Handy–Bessis bounds for a superconducting island with Josephson energy −8 cos φ + 3 cos 2φ − 6 sin 2φ

A superconducting island has H = 4n² + V in units of its charging energy e²/2C, with V = −8 cos φ + 3 cos 2φ − 6 sin 2φ. The phase φ has period 2π, and n = −i d/dφ counts Cooper pairs, with no cut-off. V has a local minimum of −11.7 at φ ≈ 0.797; a local minimum of −3.53 at φ ≈ −1.82; a local maximum of 0.346 at φ ≈ −0.767; a local maximum of 13.8 at φ ≈ 2.71. Bound the lowest level, E₀.

Bounds, including derived ones, are rounded outwards (lower ones down, upper ones up). Widths come from the printed numbers.

The lowest state has no node, so cₜ = ∫ψ cos tφ dφ and sₜ = ∫ψ sin tφ dφ are the moments of a positive measure. For a test function h, (H − E)h = R with
  R = −4h″ + (−8 cos φ + 3 cos 2φ − 6 sin 2φ − E)h.
At E = E₀, ∫Rψ dφ = 0. Taking h = cos tφ and sin tφ gives
  1.5cₜ₊₂ − 4cₜ₊₁ + [4t² − E]cₜ − 4cₜ₋₁ + 1.5cₜ₋₂ − 3sₜ₊₂ + 3sₜ₋₂ = 0
  3cₜ₊₂ − 3cₜ₋₂ + 1.5sₜ₊₂ − 4sₜ₊₁ + [4t² − E]sₜ − 4sₜ₋₁ + 1.5sₜ₋₂ = 0
With c₀ = 1, in terms of E, c₁, s₁ and c₂,
  s₂ = (−E − 8c₁ + 3c₂)/6
  s₃ = (−48 − 4E + 52c₁ − 12Ec₁ − 51s₁ + 6Es₁ − 36c₂)/45
  c₃ = (24 − 8E − 61c₁ + 6Ec₁ − 12s₁ + 12Es₁ + 48c₂)/45
  s₄ = (−76 + 112E − 5E² + 864c₁ − 104Ec₁ + 48s₁ − 48Es₁ + 368c₂ − 45Ec₂)/225
  c₄ = (−171 + 352E − 30E² + 4544c₁ − 384Ec₁ − 192s₁ + 192Es₁ − 3072c₂ + 180Ec₂)/675

Their Toeplitz matrix must be positive. Where that fails, some h has R > 0, which the integral above forbids at E₀. At E = −8,
  h = 300 − 100 sin φ − cos 2φ + 100 sin 2φ
  h″ = 100 sin φ + 4 cos 2φ − 400 sin 2φ
  R = 2098.5 − 2096 cos φ − 1450 sin φ + 876 cos 2φ + 1000 sin 2φ − 296 cos 3φ − 550 sin 3φ + 298.5 cos 4φ + 153 sin 4φ
R is positive, with minimum 110 at φ ≈ 0.808. As h > 0 too, the local energy E + R/h exceeds E, and E₀ > −8 (Barta).
At E = −5.4,
  h = 37.2 + 30 cos φ + 17 sin φ + 15 sin 2φ − 2 cos 3φ + 3 sin 3φ − cos 4φ − 0.3 sin 4φ
  h″ = −30 cos φ − 17 sin φ − 60 sin 2φ + 18 cos 3φ − 27 sin 3φ + 16 cos 4φ + 4.8 sin 4φ
  R = 35.88 − 33.6 cos φ − 17.2 sin φ − cos 2φ + 14.35 sin 2φ + 17.2 cos 3φ + 0.9 sin 3φ − 16.4 cos 4φ − 10.32 sin 4φ + 10 cos 5φ + 11.7 sin 5φ − 2.4 cos 6φ + 2.55 sin 6φ
R is positive, with minimum 0.69 at φ ≈ −0.295. Also h > 0, so E₀ > −5.4.
At E = −4.8,
  h = −34.2 − 40 cos φ − 25.6 sin φ − cos 2φ − 15 sin 2φ + 3 cos 3φ − 4 sin 3φ + cos 4φ + 0.3 sin 4φ
  h″ = 40 cos φ + 25.6 sin φ + 4 cos 2φ + 60 sin 2φ − 27 cos 3φ + 36 sin 3φ − 16 cos 4φ − 4.8 sin 4φ
  R = 39.34 − 41.1 cos φ − 3.88 sin φ + 25.2 cos 2φ + 15.05 sin 2φ − 14.4 cos 3φ − 22.8 sin 3φ + 10.3 cos 4φ + 17.14 sin 4φ − 11.5 cos 5φ − 16.2 sin 5φ + 2.4 cos 6φ − 2.55 sin 6φ
R is positive, with minimum 0.40 at φ ≈ 0.240. Here h changes sign at φ ≈ −2.26 and 2.90. Kept only where h < 0, so that hR < 0, the test function is a trial state of energy below E, so E₀ < −4.8.
The table has the best bounds found as more moments are used, each with an exactly checked h. Diagonalization guides the search for E. The interval's width is relative to the first excitation energy, E₁ − E₀ ≈ 6.62.

moments up to | matrix size | E₀ | width | seconds
harmonic 2 | 3 | [−11.7, 13.9] | 3.9 | 0.02
harmonic 4 | 5 | [−7.1, −0.5] | 1.0 | 0.03
harmonic 6 | 7 | [−5.33, −4.90] | 0.065 | 0.04
harmonic 8 | 9 | [−5.131, −5.117] | 0.0021 | 0.06
harmonic 10 | 11 | [−5.12391, −5.12367] | 3.6×10⁻⁵ | 0.09
harmonic 12 | 13 | [−5.1237935, −5.1237910] | 3.8×10⁻⁷ | 0.1
harmonic 14 | 15 | [−5.12379226, −5.12379224] | 3.0×10⁻⁹ | 0.2

Perturbation theory about the free island multiplies its lowest state by 1 + h₁ + h₂ + …, with
  h₁ = (32 cos φ − 3 cos 2φ + 6 sin 2φ)/16
  h₂ = (−5760 cos φ + 11520 sin φ + 3072 cos 2φ − 640 cos 3φ + 1280 sin 3φ − 81 cos 4φ − 108 sin 4φ)/6144
Its partial sums, of the terms as rounded, compare with the best bounds on E₀ as follows.

order | energy term | sum | (sum − nearer bound)/(E₁ − E₀)
0 and 1 | 0 | 0 | 0.77
2 | −301/32 ≈ −9.406 | −9.406 | −0.65
3 | 4.5 | −4.906 | 0.033
4 | ≈ 7.858 | 2.952 | 1.2
5 | ≈ −21.777 | −18.825 | −2.1
6 | ≈ 2.922 | −15.903 | −1.6

Let E* be the lowest level for V = −8 cos φ + 1.5 cos 2φ − 6 sin 2φ. With test functions h,
  R = −4h″ + (−8 cos φ + 1.5 cos 2φ − 6 sin 2φ − E)h
  0.75cₜ₊₂ − 4cₜ₊₁ + [4t² − E]cₜ − 4cₜ₋₁ + 0.75cₜ₋₂ − 3sₜ₊₂ + 3sₜ₋₂ = 0
  3cₜ₊₂ − 3cₜ₋₂ + 0.75sₜ₊₂ − 4sₜ₊₁ + [4t² − E]sₜ − 4sₜ₋₁ + 0.75sₜ₋₂ = 0
  s₂ = (−2E − 16c₁ + 3c₂)/12
  s₃ = (−192 − 8E + 200c₁ − 48Ec₁ − 183s₁ + 12Es₁ − 180c₂)/153
  c₃ = (48 − 32E − 169c₁ + 12Ec₁ − 120s₁ + 48Es₁ + 96c₂)/153
At E = −8,
  h = 300 − 100 sin φ + cos 2φ + 100 sin 2φ
  h″ = 100 sin φ − 4 cos 2φ − 400 sin 2φ
  R = 2100.75 − 2104 cos φ − 1525 sin φ + 474 cos 2φ + 1000 sin 2φ − 304 cos 3φ − 475 sin 3φ + 300.75 cos 4φ + 72 sin 4φ
R is positive, with minimum 40 at φ ≈ 0.609. Also h > 0, so E* > −8.
Moments up to harmonic 14 put E* in [−5.32244225, −5.32244223], and E* − E₀ in [−0.19865001, −0.19864997].